Temple's bound with a proved gap for a 10-site piece of the triangular lattice in the Hubbard model

The sites, with one orbital each, lie on a triangular grid:

   1
 2   3   4   5
   6   7   8   9
            10

The 17 nearest-neighbour bonds are 1–2–3–4–5, 6–7–8–9–10, 1–3, 2–6, 3–6, 3–7, 4–7, 4–8, 5–8, 5–9 and 8–10. The Hamiltonian is H = −t Σ hᵢⱼ + U Σ nᵢ↑nᵢ↓, where hᵢⱼ = Σσ (c†ᵢσ cⱼσ + h.c.) hops along a bond. Here t = 1 and U = 0.5, so energies are in units of t.

With nine electrons and total spin 1/2, this finite lattice model has 27,720 multiplets, with energies E₀ ≤ E₁ ≤ …. We bound E₀ from both sides, using only products of the Hamiltonian with vectors.

Bounds are rounded outwards: lower ones (including Temple's ρ) down, and upper ones (the mean energies) up. Differences and percentages come from the printed numbers.

Temple's inequality says that a state with mean energy m and variance σ² gives E₀ ≥ m − σ²/(ρ − m), provided that m < ρ ≤ E₁. It follows from ⟨(H − E₀)(H − ρ)⟩ ≥ 0. A Ritz value for E₁ is an upper bound, so it can't serve as ρ. But the repulsion is positive, so no level Eⱼ falls as U grows, and at U = 0 all are known. The one-electron levels are −3.6964, −2.6180, −1, −0.3820, 0.1782, 1 (twice), 1.5182 and 2 (twice). Listing their occupations from the lowest up, the free doublets begin:

level | occupations | energy
E₀ | 22221 | −15.2146
E₁ | 22212 | −14.6544
E₂–E₃ | 222201, 2222001 | −14.3928
E₄ | 22122 | −14.0364
E₅ | 22220001 | −13.8746

The free E₁ gives ρ = −14.655, but at U = 0.5 the best trial state has m = −14.230211, which is above it. So start from E₅ ≥ −13.875 and raise U in steps, with the start and the steps planned from the numerical low spectrum up to the final U. Eⱼ ≥ x means that at most j levels lie below x, so finding i of them in a window under x leaves at most j − i below the window, there and at all larger U. Residuals verify each value to 10⁻⁴ (0.6 s in all, without the planning).

U | known | eigenvalues found below that | conclusion
0.05 | E₅ ≥ −13.875 | −13.9308 | E₄ ≥ −13.931
0.2 | E₄ ≥ −13.931 | −13.9875, −14.0051 | E₂ ≥ −14.006
0.3 | E₂ ≥ −14.006 | −14.0574 | E₁ ≥ −14.058

So ρ = −14.058 is valid at U = 0.5, whereas such a chain from E₂ or E₄ is estimated to end near −14.45 or −14.16. The trial states are Lanczos vectors grown from the free ground doublet, which has Σ⟨nᵢ↑nᵢ↓⟩ = 2×0.2704 + 2×0.1608 + 2×0.1113 + 2×0.2153 + 2×0.2597 = 2.0350, and so m ≈ −15.2146 + 0.5×2.0350. The tridiagonal matrix begins with −14.20, −7.73, −6.96, −5.62, −2.51 on its diagonal and 0.42, 2.54, 2.93, 4.68 beside it. Lehmann's bound is Temple's for the vector of the same Krylov space that makes it highest. Widths are shares of the 0.0332 that m gains in all.

Lanczos steps | m ≥ E₀ | σ² | ρ − m | Temple | width | Lehmann | width
0 | −14.197 | 0.179 | 0.139 | −15.49 | 3895% | −15.49 | 3895%
1 | −14.2245 | 0.0272 | 0.1665 | −14.39 | 498% | −14.37 | 438%
2 | −14.2288 | 0.00588 | 0.1708 | −14.264 | 106% | −14.257 | 85%
3 | −14.2297 | 0.00245 | 0.1717 | −14.244 | 43% | −14.2390 | 28%
4 | −14.22998 | 0.000977 | 0.17198 | −14.2357 | 17% | −14.2335 | 11%
6 | −14.23016 | 0.000235 | 0.17216 | −14.2316 | 4.3% | −14.23087 | 2.1%
8 | −14.23020 | 0.000056 | 0.17220 | −14.23053 | 0.99% | −14.23037 | 0.51%
10 | −14.230211 | 0.0000090 | 0.172211 | −14.230264 | 0.16% | −14.230243 | 0.096%

Taking E₀ ≈ −14.230211, after one step the upper bound is off by 0.0057 and Temple's by 0.16. The inequality allows the admixed states to sit at ρ, 0.172 above E₀, while their typical excitation energy σ²/(m − E₀) is 0.0272/0.0057 ≈ 4.8. The numerical E₁ ≈ −13.674 in place of ρ would narrow Temple's last bracket by a factor of 3.23. Temple's last bound is −14.230264, and Lehmann's best gives −14.230243 ≤ E₀ ≤ −14.230211. This doublet is nondegenerate, with the next at least 0.172211 higher.